When does the well 1/(1 + r)⁴ first bind in the s wave? Pointwise and averaged bounds

Take H = −∇² − g v(r) (ħ = 1, mass ½) in the continuum in three dimensions, with v(r) = 1/(1 + r)⁴. Bound states with ℓ = 0 appear at g = g₁, g₂, …. Write the radial function at zero energy as f/r, and bound g₁ by iterating from f₀ = 1 − 1/(1 + r). Compare the start 1 − 1/(1 + r)³, and the case of v multiplied by 1/(1 + r)².

Bounds are rounded outwards (lower ones down, upper ones up), and Temple's parameter ρ is rounded down. Errors and gaps come from the printed numbers.

Let h = Gf be the bounded solution of −h″ = v f with h(0) = 0. G has a positive kernel and eigenvalues 1/gⱼ, so g₁ lies between the extremes of f/Gf for any positive f (Collatz–Wielandt). Put fₙ₊₁ = Gfₙ and y = 1 + r.

v f₀ = 1/y⁴ − 1/y⁵
f₁ = 1/12 − 1/(6y²) + 1/(12y³)
f₀/f₁ has an interior minimum just above 9.59 at r ≈ 1.00, and has its maximum, from the slopes, 1/(1/12) = 12 at r = 0.
v f₁ = 1/(12y⁴) − 1/(6y⁶) + 1/(12y⁷)
f₂ = 1/120 − 1/(72y²) + 1/(120y⁴) − 1/(360y⁵)
f₁/f₂ has an interior minimum just above 9.836 at r ≈ 1.00, and has its maximum, from the slopes, (1/12)/(1/120) = 10 at r = 0.
v f₂ = 1/(120y⁴) − 1/(72y⁶) + 1/(120y⁸) − 1/(360y⁹)
f₃ = 17/20160 − 1/(720y²) + 1/(1440y⁴) − 1/(5040y⁶) + 1/(20160y⁷)
f₂/f₃ has an interior minimum just above 9.8657 at r ≈ 1.00, and has its maximum, from the slopes, (1/120)/(17/20160) = 168/17 ≈ 9.8824 at r = 0.

G is symmetric, so aᵢ₊ⱼ = ∫₀^∞ v fᵢ fⱼ dr depends only on i + j, and each aₖ/aₖ₊₁ is a Rayleigh quotient above g₁.
a₀ = 1/3 − 1/2 + 1/5 = 1/30 ≈ 0.03333333
a₁ = 1/36 − 1/48 − 1/30 + 1/24 − 1/84 = 17/5040 ≈ 0.003373016, a₀/a₁ = 168/17 ≈ 9.882353
a₂ = 1/360 − 1/480 − 1/360 + 1/432 + 1/840 − 1/720 + 1/3240 = 31/90720 ≈ 0.0003417108, a₁/a₂ = 306/31 ≈ 9.870968
a₃ = 691/19958400 ≈ 0.00003462201, a₂/a₃ = 6820/691 ≈ 9.869754
a₄ = 5461/1556755200 ≈ 3.507938×10⁻⁶, a₃/a₄ = 53898/5461 ≈ 9.869621

Temple's inequality needs a number ρ ≤ g₂. Here Tr G = ∫ r v dr = 1/6 ≈ 0.16667, so g₁ ≤ a₁/a₂ ≤ 9.871 gives g₂ ≥ 1/(1/6 − 1/9.871) ≥ 15.2. With ρ = 15.2, g₁ ≥ (ρaₖ₊₁ − aₖ)/(ρaₖ₊₂ − aₖ₊₁) if the numerator is positive, and k = 0 gives about 0.0179365/0.00182099. The row for fₙ gives the extremes of fₙ₋₁/fₙ, and then Temple's lower and Rayleigh's upper bound from the unrounded moments up to a₂ₙ, each pair with its relative gap.

iterate | least ratio | greatest | gap/g₁ | Temple | Rayleigh | gap/g₁
f₁ | 9.59 | 12.00 | 24% | 9.849 | 9.8710 | 0.22%
f₂ | 9.836 | 10.00 | 1.7% | 9.86937 | 9.869621 | 0.0025%
f₃ | 9.8657 | 9.883 | 0.18% | 9.8696015 | 9.86960461 | 0.000032%

A validated node count gives 9.869604400 < g₁ < 9.869604402, and g₂ ≈ 39.48. Measured from the middle of that interval, the last step divided the least ratio's error by 8.6 and Rayleigh's by 79. Knowing g₂ ≥ 39.4 would raise Temple's bound at f₂ to 9.869576, and cut its error from 0.0024% to 0.00029%.

Starting instead from f₀ = 1 − 1/(1 + r)³:
v f₀ = 1/y⁴ − 1/y⁷
f₁ = 2/15 − 1/(6y²) + 1/(30y⁵)
f₀/f₁ has its minimum 1/(2/15) = 15/2 = 7.5 at r = ∞, and has its maximum, from the slopes, 3/(1/6) = 18 at r = 0. Indeed f₀ − (15/2)f₁ = z²(1 − z)(5 + z + z²)/4 ≥ 0, with z = 1/y.
v f₁ = 2/(15y⁴) − 1/(6y⁶) + 1/(30y⁹)
f₂ = 73/5040 − 1/(45y²) + 1/(120y⁴) − 1/(1680y⁷)
f₁/f₂ has its minimum (2/15)/(73/5040) = 672/73 ≈ 9.2055 at r = ∞, and has its maximum, from the slopes, (1/6)/(11/720) = 120/11 ≈ 10.909 at r = 0. Indeed f₁ − (672/73)f₂ = z²(1 − z)(83 + 83z − 85z² − 12z³ − 12z⁴)/2190 ≥ 0, with z = 1/y.
a₀ = 1/3 − 1/3 + 1/9 = 1/9 ≈ 0.1111111
a₁ = 2/45 − 1/30 − 1/45 + 1/40 − 1/330 = 43/3960 ≈ 0.01085859, a₀/a₁ = 440/43 ≈ 10.23256
a₂ = 73/15120 − 1/225 − 73/30240 + 1/840 + 1/360 − 1/1120 + 1/21840 = 67/61425 ≈ 0.001090761, a₁/a₂ = 58695/5896 ≈ 9.955054
So a₁/a₂ gives g₁ ≤ 9.956, an error of 0.88% instead of 0.014%, and f₁/f₂ lies between 9.20 and 10.91, a gap of 17% instead of 1.7%.

For v multiplied by 1/(1 + r)², from f₀ = 1 − 1/(1 + r):
v f₀ = 1/y⁶ − 1/y⁷
f₁ = 1/60 − 1/(20y⁴) + 1/(30y⁵)
f₀/f₁ has an interior minimum just above 28 at r ≈ 0.18, and has its maximum 1/(1/60) = 60 at r = ∞.
v f₁ = 1/(60y⁶) − 1/(20y¹⁰) + 1/(30y¹¹)
f₂ = 11/21600 − 1/(1200y⁴) + 1/(1440y⁸) − 1/(2700y⁹)
f₁/f₂ has its minimum, from the slopes, (1/30)/(1/900) = 30 at r = 0, and has its maximum (1/60)/(11/21600) = 360/11 ≈ 32.727 at r = ∞. Indeed f₁ − 30f₂ = (1 − z)⁴(1 + 4z + 10z² + 20z³ + 17z⁴ + 8z⁵)/720 ≥ 0, with z = 1/y.
a₀ = 1/5 − 1/3 + 1/7 = 1/105 ≈ 0.009523810
a₁ = 1/300 − 1/360 − 1/180 + 1/120 − 1/330 = 1/3300 ≈ 0.0003030303, a₀/a₁ = 220/7 ≈ 31.42857
a₂ = 11/108000 − 11/129600 − 1/10800 + 1/12000 + 1/18720 − 23/302400 + 1/40500 = 1/102375 ≈ 9.768010×10⁻⁶, a₁/a₂ = 1365/44 ≈ 31.02273
a₃ = 22541/71424990000 ≈ 3.155898×10⁻⁷, a₂/a₃ = 697680/22541 ≈ 30.95160
a₄ ≈ 1.0200963×10⁻⁸, a₃/a₄ = 85543095/2765051 ≈ 30.93726
Tr G = 1/20 = 0.05 and g₁ ≤ a₁/a₂ ≤ 31.03 allow ρ = 56.2. Temple's quotient at f₂ is about (7.96814×10⁻⁶)/(2.57704×10⁻⁷), so the moments give 30.919 ≤ g₁ ≤ 30.9373, while f₁/f₂ lies between 30.00 and 32.8. These gaps are 0.059% and 9.1% of the node count's g₁ ≈ 30.93.